From density inequalities to an energy bound: Lr¹⁹⁺

The lawrencium ion Lr¹⁹⁺ has 84 electrons and a fixed nucleus, with H = Σᵢ(−½∇ᵢ² − 103/rᵢ) + W (continuum, nonrelativistic, atomic units), where W sums 1/rᵢⱼ over 3486 pairs. A state with density ρ has kinetic energy T ≥ K∫ρ^(5/3) with K = 2.235 (Lieb–Thirring, with Frank, Hundertmark, Jex and Nam's constant), and ⟨W⟩ ≥ D(ρ) − C∫ρ^(4/3) with C = 1.68 (Lieb–Oxford), where D is the Hartree energy. Use them to bound Lr¹⁹⁺'s lowest energy E.

Bounds are rounded outwards (lower ones down, upper ones up). Gaps and percentages come from the printed numbers.

The Hartree–Fock determinant [Xe] 4f¹⁴ 5d¹⁰ 5f⁶ ⁷F gives E ≤ −33441. It has T = 33441 against K∫ρ^(5/3) = 24919, and a repulsion 505 below its Hartree energy against the allowance C∫ρ^(4/3) = 1107 (ρ spherically averaged). So Lieb–Thirring gives away 8522, or 25% of T, and Lieb–Oxford 602.

Without W, Lieb–Thirring gives E ≥ −1.471 × 103² × 84^(1/3) ≥ −68347, where the exact shells give −103²(2/2 + 8/8 + 18/18 + 32/32 + 24/50) ≥ −47529. To keep W, use D(ρ) ≥ ∫Vρ − D(σ), which drops D(ρ − σ) ≥ 0. Here σ is a sum of Gaussians of charges q and radii a, with the potential V = Σq erf(r/a)/r. Then E ≥ 84μ − D(σ) + ∫min[Kρ^(5/3) − Cρ^(4/3) − (103/r − V + μ)ρ], minimized over ρ at each point. With (q, a) = (1.6, 0.0075), (10.1, 0.036), (28.9, 0.12), (42.4, 0.33) and μ = −22, E ≥ −50444. That is still 2915 below the bare shells.

Instead, apply Lieb–Thirring only to a share ε of T, just to tame the concave term, and keep the rest exact. As f(ρ) = εKρ^(5/3) − Cρ^(4/3) ≥ −C²ρ/(4εK), that costs about εT + 84C²/(4εK) = 33441ε + 26.5/ε, which suggests ε ≈ 0.028. The full bound is best at ε = 0.028, which leaves 84 electrons in h = −0.486∇² − 103/r + V − C²/(0.112K), a shift of about 11.3. Then (q, a) = (1.2, 0.0082), (4.9, 0.032), (13.4, 0.082), (32.5, 0.21), (32, 0.54) gives D(σ) ≤ 11822.47 (the unrounded sum of self-energies near 70.1, 299, 874, 2007, 757 and cross terms near 201, 220, 209, 80.2, 842, 846, 327, 2180, 886, 2025) and, per electron, the lower bounds 1s² −4791.34, 2s² −865.63, 2p⁶ −840.29, 3s² −243.20, 3p⁶ −230.73, 3d¹⁰ −207.48, 4s² −82.48, 4p⁶ −76.56, 4d¹⁰ −65.50, 4f¹⁴ −50.11, 5s² −37.12, 5p⁶ −34.64, 5d¹⁰ −30.21, 5f⁶ −24.68, so E ≥ −23014.38 − 11822.47 ≥ −34837.

A better line under f is a tangent to its convex envelope g, taken at the local value of σ: f(ρ) ≥ g(σ) + g′(σ)(ρ − σ). For ε = 0.04, g = f above ρ = (C/(2εK))³ = 830, where the determinant has about 23 electrons. Now h = −0.48∇² − 103/r + V + g′(σ), with (q, a) = (0.16, 0.0043), (1.2, 0.0099), (5.1, 0.034), (13.3, 0.084), (32.6, 0.21), (31.7, 0.54). The tables give its terms at a few radii (adding V's parts as rounded), and then its filled levels beside the unscreened ones.

r | σ | V | g′(σ)
0.01 | 108000 | 16 + 102 + 165 + 178 + 175 + 66 = 702 | 231
0.03 | 14900 | 5 + 40 + 134 + 171 + 174 + 66 = 590 | 35.1
0.1 | 1520 | 2 + 12 + 51 + 121 + 163 + 65 = 414 | −6.06
0.3 | 109 | 0.5 + 4.0 + 17.0 + 44.3 + 104.0 + 60.0 = 229.8 | −7.89
1 | 1.17 | 0.2 + 1.2 + 5.1 + 13.3 + 32.6 + 31.4 = 83.8 | −7.89

subshell | electrons | −103²/(1.92n²) | determinant's orbital energy | level ≥
1s | 2 | −5526 | −4711 | −4633.46
2s | 2 | −1381 | −856 | −844.90
2p | 6 | −1381 | −831 | −822.76
3s | 2 | −614 | −238 | −237.43
3p | 6 | −614 | −225 | −226.18
3d | 10 | −614 | −202 | −204.85
4s | 2 | −345 | −75.9 | −78.66
4p | 6 | −345 | −69.9 | −73.10
4d | 10 | −345 | −58.6 | −62.52
4f | 14 | −345 | −42.7 | −47.55
5s | 2 | −221 | −28.5 | −33.70
5p | 6 | −221 | −25.8 | −31.33
5d | 10 | −221 | −20.9 | −27.00
5f | 6 | −221 | −15.1 | −21.52

With D(σ) ≤ 11888.37 (the unrounded sum of self-energies near 2.38, 58.0, 305, 840, 2019, 742 and cross terms near 20.1, 26.9, 28.5, 28.0, 10.6, 195, 213, 210, 79.5, 845, 882, 337, 2163, 871, 2013) and ∫[σg′(σ) − g(σ)] ≤ 370.38, E ≥ −22315.04 − 11888.37 − 370.38 ≥ −34574. Other shares, with σ refitted, give:

ε | constant shift: E ≥ | tangent: E ≥ | gain
0.01 | −35926 | −35915 | 11
0.02 | −34939 | −34849 | 90
0.08 | −36137 | −34799 | 1338
0.2 | −41309 | −35910 | 5399

Evaluating each step in the determinant splits the gap (uncertified):

step | constant, ε = 0.028 | tangent, ε = 0.04
Lieb–Oxford | 602 | 602
Lieb–Thirring on εT | 239 | 341
replacing f by a line | 538 | 178
D(ρ − σ) | 1 | 2
the rest (orbital relaxation, mesh and rounding) | 16 | 10

The pointwise, constant and tangent bounds miss the determinant by 51%, 4.2% and 3.4% of its energy. In the last, Lieb–Oxford causes 53% of the gap. The bound −34574 closes 92% of the bare shells' gap. Onsager's smearing, which needs no share of T, gives the best bound, E ≥ −33929. The pointwise, constant and tangent bounds took 0.4, 1 and 7 seconds, but the constant one started from the σ of Onsager's bound, which took 6.